A bulk donor with uniaxial chiral spin–orbit coupling, in a Zeeman field

In effective atomic units, H = ½p² + 0.6(σ_xp_x + σ_yp_y) + σ_zp_z − ½σ_z − 1/r, with Pauli matrices σ. Enclose E, the lowest level with J_z = L_z + σ_z/2 = −3/2, in the 3D continuum.

Bounds are rounded outwards (lower ones down, upper ones up). Gaps and percentages come from the printed numbers.

Without the attraction, H₀ has the lowest band ½p² − √((0.6p_x)² + (0.6p_y)² + (p_z − 0.5)²). At its minimum the spin lies along the field, and the energy is E₀ = −1²/2 − 0.5 = −1.

Absorbing the coupling into a matrix gauge field costs at most (0.36 + 0.36 + 1)/2, so the diamagnetic inequality gives E ≥ −0.5 − 0.86 − 0.5 = −1.86. Giving 0.165p² to the attraction puts its lowest level in this sector, n = 2, at −0.125/0.33. Then the band of H₀ − 0.165p² starts at −1²/1.34 − 0.5 = −167/134. Together, E ≥ −1.62506. From above, the trial function r e^(−λr) with nℓ, m, spin = 2p, −1, ↓ has ⟨H⟩ = 0.5λ² − 0.5λ + 0.5, and λ = 0.5 gives E ≤ 0.375.

To prove E ≥ ε, show that H − ε has no negative eigenvalue. For a share t of the kinetic energy, write H − ε = [t(p² + λ²)/2 − 1/r] + W. The bracket is diagonal in the Sturmians, which are Coulomb functions with the common exponent λ and ⟨1/r⟩ = 1, here times i^ℓ. Its entries are tλn − 1, with n = radial nodes + ℓ + 1, so only the first few are negative. If W ≥ 0, then W ≥ WP(PWP)⁻¹PW for any projector P (Aronszajn), and with P on a few Sturmians that leaves a finite matrix. For one function φ, with w = ⟨s, Wφ⟩ on each Sturmian s, the determinant changes sign, so that one negative eigenvalue is lifted, if ⟨φ, Wφ⟩ + Σw²/(tλn − 1) < 0. Sturmians left out of a table have w = 0.

Take t = 0.28, λ = 1.3 and ε = −1.44. Then the band of H₀ − 0.14p² starts at −1²/1.44 − 0.5 = −43/36. That is at least ε + tλ²/2 = −1.2034, so W ≥ 0. For the single Sturmian φ with nℓ, m, spin = 2p, −1, ↓,
  Wφ = [1.872/r + 0.595 + 0.6(σ_xp_x + σ_yp_y) + σ_zp_z − ½σ_z]φ.
The table has each operator's element between s and φ at λ = 1. By scaling, w is their sum with the weights 0.595/1.3 ≈ 0.45769, 0.6, 1 and −0.5/1.3 ≈ −0.38462, plus 1.872 for s = φ.
s (nℓ, m, spin) | overlap | σ_xp_x + σ_yp_y | σ_zp_z | σ_z | w | tλn − 1 | w²/(tλn − 1)
2p, −1, ↓ | 2 | 0 | 0 | −2 | 3.557 | −0.272 | −46.52
3p, −1, ↓ | −1 | 0 | 0 | 1 | −0.8423 | 0.092 | 7.712
3d, −1, ↓ | 0 | 0 | −1 | 0 | −1.000 | 0.092 | 10.87
3d, −2, ↑ | 0 | 2 | 0 | 0 | 1.200 | 0.092 | 15.65
The last column and ⟨φ, Wφ⟩ = 3.557 add up to −8.7 < 0. That lifts the bracket's only negative entry, so E ≥ −1.44.

Now P takes all Sturmians with n ≤ N. The upper bound is Rayleigh–Ritz's in the same shells, with its own λ, and both are checked in interval arithmetic.
N | functions | λ | t | lower | upper | gap/binding | seconds, given λ
2 | 1 | 1.4 | 0.26 | −1.44 | 0.4 | 26 | 0.009
3 | 4 | 1.3 | 0.21 | −1.32 | −0.62 | 9.9 | 0.009
4 | 9 | 1.3 | 0.17 | −1.25 | −0.80 | 6.4 | 0.009
6 | 25 | 1.3 | 0.13 | −1.19 | −0.96 | 3.2 | 0.01
8 | 49 | 1 | 0.13 | −1.140 | −1.026 | 1.6 | 0.01
11 | 100 | 1.2 | 0.081 | −1.104 | −1.057 | 0.66 | 0.02
15 | 196 | 1 | 0.077 | −1.0803 | −1.0684 | 0.17 | 0.03
21 | 400 | 1 | 0.068 | −1.07121 | −1.07069 | 0.0073 | 0.2
26 | 625 | 1 | 0.068 | −1.070844 | −1.070820 | 3.4e-4 | 0.4
The binding energy obeys 0.070820 ≤ E₀ − E ≤ 0.070844, and relative gaps use its lower end. The earlier lower bounds fall short of the best upper one by 1110% (diamagnetic inequality), 783% (shared kinetic energy) and 521% (one-function projection).

Perturbation theory from −1/8 adds 0.5 at first order, and −1.22 (ℓ = 2) at second order. Its total, −0.845, is above the best upper bound by 319% of the binding energy.

Keeping only the lowest angular momenta, at N = 15 and the same λ, with t searched afresh:
max ℓ | its weight in ψ at N = 26 (uncertified) | lower | upper
1 | 0.0010 | −1.48 | 0.4
2 | 0.0183 | −1.33 | −0.63
3 | 0.0567 | −1.26 | −0.81
4 | 0.1007 | −1.22 | −0.91
5 | 0.1323 | −1.18 | −0.975

The best Ritz function's moments (uncertified), with the first trial's in brackets, are ⟨1/r⟩ ≈ 0.143 (0.250), ⟨r⟩ ≈ 8.18 (5.00), ⟨σ_xp_x + σ_yp_y⟩ ≈ −0.0662 (0), ⟨σ_zp_z⟩ ≈ −0.973 (0) and ⟨σ_z⟩ ≈ 0.986 (−1.00).

Other levels, bounded the same way:
sector | level | lower | upper | level − E ≥ | ≤
J_z = 1/2 | 1 | −1.575385 | −1.575384 | −0.504565 | −0.504540
J_z = −1/2 | 1 | −1.165528 | −1.165527 | −0.094708 | −0.094683
J_z = 3/2 | 1 | −1.154106 | −1.154105 | −0.083286 | −0.083261

Varying a factor on the coupling:
factor | E₀ | binding at least | at most
0.3 | −0.545 | 0.058478 | 0.058479
0.7 | −0.745 | 0.066222 | 0.066230
1 | −1 | 0.070820 | 0.070844